Testing the harmonic approximation for a hindered plane rotor

(a) A plane rotor has H = −d²/dθ² + V with V = (1/4) cos θ + (1/4) cos 2θ, on 2π-periodic functions and in units of its rotational constant. E₀ is its lowest energy. Let C be the estimate of E₀ from the harmonic approximation at the minimum of V. Prove or refute the claim E₀ ≥ C.
(b) As in (a), with V = (1/4) cos θ + (1/2) cos 2θ.
(c) As in (a), with V = (1/4) cos θ + 4 cos 2θ.

Bounds are rounded outwards (lower ones down, upper ones up), and in the proof C is rounded towards E₀. Gaps and percentages come from the rounded numbers as printed.

(a) The ground state has no node, so work among states even in θ. With c = cos θ ∈ [−1, 1], V = c²/2 + c/4 − 1/4.

V has its least value −9/32 at c = −1/4, where its second derivative in θ is 15/16. So C = −9/32 + √(15/32) = √30/8 − 9/32 > 0.4034.

Take ψ = 1 − c/4, so that ψ′ = (1/4) sin θ. Averaging over the normalized measure, ⟨cⁿ⁺²⟩/⟨cⁿ⟩ = (n + 1)/(n + 2) and odd moments vanish, so ⟨c²⟩ = 1/2 and ⟨c⁴⟩ = 3/8. Then
  norm = ⟨c²/16 − c/2 + 1⟩ = 1/32 + 1 = 33/32
  kinetic = ⟨−c²/16 + 1/16⟩ = −1/32 + 1/16 = 1/32
  potential = ⟨c⁴/32 − 15c³/64 + 23c²/64 + 3c/8 − 1/4⟩ = 3/256 + 23/128 − 1/4 = −15/256
and E₀ ≤ (1/32 − 15/256)/(33/32) = −7/264 < −0.0265. That is less than C, so the claim is false.

A valid lower bound. For real W(θ), integrating ‖ψ′ + Wψ‖² by parts gives H = A†A + U, with A = d/dθ + W and U = V + W′ − W². As A†A ≥ 0, E₀ ≥ inf U, and a number lies under U if the difference can be written with no negative term. With W = (bc + a) sin θ, U = b²c⁴ + 2abc³ + (a² − b² + 2b + 1/2)c² + (−2ab + a + 1/4)c − a² − b − 1/4, and inf U is largest near a = −0.186 and b = −0.238. For W = (−7c/30 − 11/60) sin θ,
  W′ = −7c²/15 − 11c/60 + 7/30 and W² = −49c⁴/900 − 77c³/900 + c²/48 + 77c/900 + 121/3600
  U = 49c⁴/900 + 77c³/900 + c²/80 − 17c/900 − 181/3600
  U + 27/500 = (49/900)(c² + 11c/14 − 1/5)² + (1/1500)(c − 4/3)² + 97/270000 ≥ 0
so E₀ ≥ −27/500 = −0.054.

So −0.0540 ≤ E₀ ≤ −0.0265, a gap of 11% of the zero-point energy (0.248). Numerically (uncertified) E₀ ≈ −0.03323. On the same scale the lower bound misses it by 8.4%, and the upper by 2.7%. C ≈ 0.40340 lies above the numerical E₀ by 176% of that scale.

(b) With c = cos θ ∈ [−1, 1], V = c² + c/4 − 1/2.

V has its least value −33/64 at c = −1/8, where its second derivative in θ is 63/32. So C = −33/64 + √(63/64) = 3√7/8 − 33/64 > 0.476.

Take ψ = 1 − c/4, so that ψ′ = (1/4) sin θ. Averaging over the normalized measure, ⟨cⁿ⁺²⟩/⟨cⁿ⟩ = (n + 1)/(n + 2) and odd moments vanish, so ⟨c²⟩ = 1/2 and ⟨c⁴⟩ = 3/8. Then
  norm = ⟨c²/16 − c/2 + 1⟩ = 1/32 + 1 = 33/32
  kinetic = ⟨−c²/16 + 1/16⟩ = −1/32 + 1/16 = 1/32
  potential = ⟨c⁴/16 − 31c³/64 + 27c²/32 + c/2 − 1/2⟩ = 3/128 + 27/64 − 1/2 = −7/128
and E₀ ≤ (1/32 − 7/128)/(33/32) = −1/44 < −0.022. That is less than C, so the claim is false.

A valid lower bound. With W = (bc + a) sin θ, U = b²c⁴ + 2abc³ + (a² − b² + 2b + 1)c² + (−2ab + a + 1/4)c − a² − b − 1/2, and inf U is largest near a = −0.155 and b = −0.466. For W = (−9c/20 − 3/20) sin θ,
  W′ = −9c²/10 − 3c/20 + 9/20 and W² = −81c⁴/400 − 27c³/200 + 9c²/50 + 27c/200 + 9/400
  U = 81c⁴/400 + 27c³/200 − 2c²/25 − 7c/200 − 29/400
  U + 9/100 = (81/400)(c² + c/3 − 1/4)² + (1 − c)(c/800 + 1/400) + 3/1280 ≥ 0
so E₀ ≥ −9/100 = −0.09.

So −0.090 ≤ E₀ ≤ −0.022, a gap of 15% of the zero-point energy (0.463). Numerically (uncertified) E₀ ≈ −0.0523. On the same scale the lower bound misses it by 8.1%, and the upper by 6.5%. C ≈ 0.4765 lies above the numerical E₀ by 114% of that scale.

(c) With c = cos θ ∈ [−1, 1], V = 8c² + c/4 − 4.

V has its least value −2049/512 at c = −1/64, where its second derivative in θ is 4095/256. So C = −2049/512 + √(4095/512) > −1.18.

Take ψ = 1 − 3c²/4, so that ψ′ = (3c/2) sin θ. Averaging over the normalized measure, ⟨cⁿ⁺²⟩/⟨cⁿ⟩ = (n + 1)/(n + 2) and odd moments vanish, so ⟨c²⟩ = 1/2, ⟨c⁴⟩ = 3/8 and ⟨c⁶⟩ = 5/16. Then
  norm = ⟨9c⁴/16 − 3c²/2 + 1⟩ = 27/128 − 3/4 + 1 = 59/128
  kinetic = ⟨−9c⁴/4 + 9c²/4⟩ = −27/32 + 9/8 = 9/32
  potential = ⟨9c⁶/2 + 9c⁵/64 − 57c⁴/4 − 3c³/8 + 14c² + c/4 − 4⟩ = 45/32 − 171/32 + 7 − 4 = −15/16
and E₀ ≤ (9/32 − 15/16)/(59/128) = −84/59 < −1.42. That is less than C, so the claim is false.

A valid lower bound. With W = ac sin θ, U = a²c⁴ + (−a² + 2a + 8)c² + c/4 − a − 4, and inf U is largest near a = −2.23. For W = −2c sin θ,
  W′ = 2 − 4c² and W² = 4c² − 4c⁴
  U = 4c⁴ + c/4 − 2
  U + 131/64 = 4c⁴ + c/4 + 3/64 = (c + 1/4)²[4(c − 1/4)² + 1/2] ≥ 0
so E₀ ≥ −131/64 > −2.05.

So −2.05 ≤ E₀ ≤ −1.42, a gap of 25% of the zero-point energy (2.48). Numerically (uncertified) E₀ ≈ −1.517. On the same scale the lower bound misses it by 21%, and the upper by 3.9%. C ≈ −1.174 lies above the numerical E₀ by 14% of that scale.